Certifying the spin gap of a C₁₄H₁₄ hydrocarbon with one hexagon in the Hubbard model

The molecule is C₁₄H₁₄, with the SMILES C=CC=C(C=C)C=C1C=CC(=C)C=C1. Its 14 carbons, numbered in that order, have one π orbital each, and the 14 bonds are 1–2–3–4–5–6, 7–8–9–10–11–12, 13–14, 4–7, 8–14 and 11–13. The Hamiltonian is H = −t Σ hᵢⱼ + U Σ nᵢ↑nᵢ↓, where hᵢⱼ = Σσ (c†ᵢσ cⱼσ + h.c.) hops along a bond. Here t = 1 and U = 1.5, so energies are in units of t.

For 14 π electrons in this finite lattice model, E(M) is the lowest energy with Sᶻ = M, that is, with total spin at least M. Is the ground state a singlet, and by what margin?

Bounds are rounded outwards (lower ones down, upper ones up). Gaps and percentages come from the rounded numbers.

The Hückel levels are ±2.239, ±1.958, ±1.460, ±1.249, ±1, ±0.651 and ±0.192, so 14 free electrons close a shell below a gap of 0.384. Atom by atom, the frontier orbitals are (0.41, 0.08, −0.40, −0.16, 0.03, 0.16, 0.34, 0.22, −0.15, −0.25, 0.10, 0.52, −0.25, −0.15) at −0.192 and (0.41, −0.08, −0.40, 0.16, 0.03, −0.16, 0.34, −0.22, −0.15, 0.25, 0.10, −0.52, 0.25, −0.15) at 0.192. Atoms 1, 3, 5, 7, 9, 11 and 14 form one sublattice, against seven in the other, so Lieb's theorem gives S = 0, but not the size of the gap.

Free electrons have −17.50 at M = 0 and −17.11 at M = 1. With the interaction, matrix-product states of bond dimension 200 give E(0) ≤ −12.914 and E(1) ≤ −12.685.

The trial states suggest Δ = E(1) − E(0) ≈ 0.229, but a positive lower bound on Δ needs a lower bound on E(1) above −12.914. We minimize ⟨H⟩ over moments for which ⟨A†B⟩ is a positive semidefinite matrix, and verify the dual solution in interval arithmetic. The sector enters as ⟨A†Z⟩ = 0 for Z = Σnᵢ − 14 and, for M = 1, the total Sᶻ − 1. Moments are averaged over particle–hole conjugation and the symmetry (9↔14, 10↔13). Rung 0 draws A and B from 1, cᵢσ, nᵢ, nᵢ↑nᵢ↓, cᵢ↑cᵢ↓ and the spins Sᵢ, and each later rung adds a family, all together with adjoints, spin-rotated images and i ↔ j.

rung | added | moments | seconds | E(0) ≥ | E(1) ≥ | Δ ≥ | Δ ≤
0 | – | 325 and 574 | 0.4 | −17.499 | −17.114 | −4.200 | 4.814
1 | nᵢ↓cᵢ↑ on the 14 atoms | 424 and 779 | 0.7 | −13.382 | −13.077 | −0.163 | 0.697
2 | Sᶻᵢcⱼ↑ + S⁻ᵢcⱼ↓ on the 14 bonds | 764 and 1497 | 2.9 | −13.138 | −12.866 | 0.048 | 0.453
3 | Sᶻᵢcₖ↑ + S⁻ᵢcₖ↓ on the 17 pairs i, k two bonds apart | 1421 and 2860 | 16 | −13.034 | −12.807 | 0.107 | 0.349
4 | c†ᵢσ cⱼσ′ and cᵢσ cⱼσ′ on the 14 bonds | 1827 and 3787 | 32 | −13.029 | −12.800 | 0.114 | 0.344

Rung 2 is the first to prove Δ > 0, and the last bracket is 100% as wide as the expected gap. So the ground state is a singlet, and these bounds put every other spin at least 0.114 higher. The differences of each rung's two lower bounds, 0.305, 0.272, 0.227 and 0.229 from rung 1 on, are only estimates. At rung 2, a rotation-invariant mixture with only ⟨S²⟩ ≥ 2 has 764 moments and gives E(1) ≥ −13.138, a loss of 0.272.

Some uncertified moments at rung 4, beside the symmetry-averaged trial states', are:

moment | M = 0, optimum | M = 0, trial | M = 1, optimum | M = 1, trial
⟨Sᶻ₁⟩ | 0.000 | 0.000 | 0.205 | 0.210
⟨Sᶻ₂⟩ | 0.000 | 0.000 | −0.032 | −0.043
⟨Sᶻ₃⟩ | 0.000 | 0.000 | 0.173 | 0.190
⟨Sᶻ₄⟩ | 0.000 | 0.000 | 0.003 | −0.009
⟨Sᶻ₅⟩ | 0.000 | 0.000 | 0.004 | 0.003
⟨Sᶻ₆⟩ | 0.000 | 0.000 | 0.026 | 0.003
⟨Sᶻ₇⟩ | 0.000 | 0.000 | 0.124 | 0.132
⟨Sᶻ₈⟩ | 0.000 | 0.000 | 0.039 | 0.042
⟨h₁₂⟩ | 1.540 | 1.588 | 1.433 | 1.459
⟨h₂₃⟩ | 1.069 | 1.024 | 1.167 | 1.157
⟨h₃₄⟩ | 1.221 | 1.260 | 1.024 | 1.010
⟨h₄₅⟩ | 0.823 | 0.808 | 0.851 | 0.814
⟨h₄₇⟩ | 1.079 | 1.048 | 1.230 | 1.286
⟨h₅₆⟩ | 1.696 | 1.710 | 1.664 | 1.704
⟨h₇₈⟩ | 1.171 | 1.204 | 0.944 | 0.884
⟨h₈₉⟩ | 0.986 | 0.975 | 1.096 | 1.128

For other values of U the first rungs give these lower bounds on Δ.

U | E(0) ≤ | E(1) ≤ | difference | rung 1 | rung 2
1 | −14.294 | −14.029 | 0.265 | 0.058 | 0.165
2 | −11.675 | −11.473 | 0.202 | −0.382 | −0.061
4 | −8.002 | −7.848 | 0.154 | −0.995 | −0.388
8 | −4.565 | −4.459 | 0.106 | −1.117 | −0.487
16 | −2.377 | −2.320 | 0.057 | −0.749 | −0.319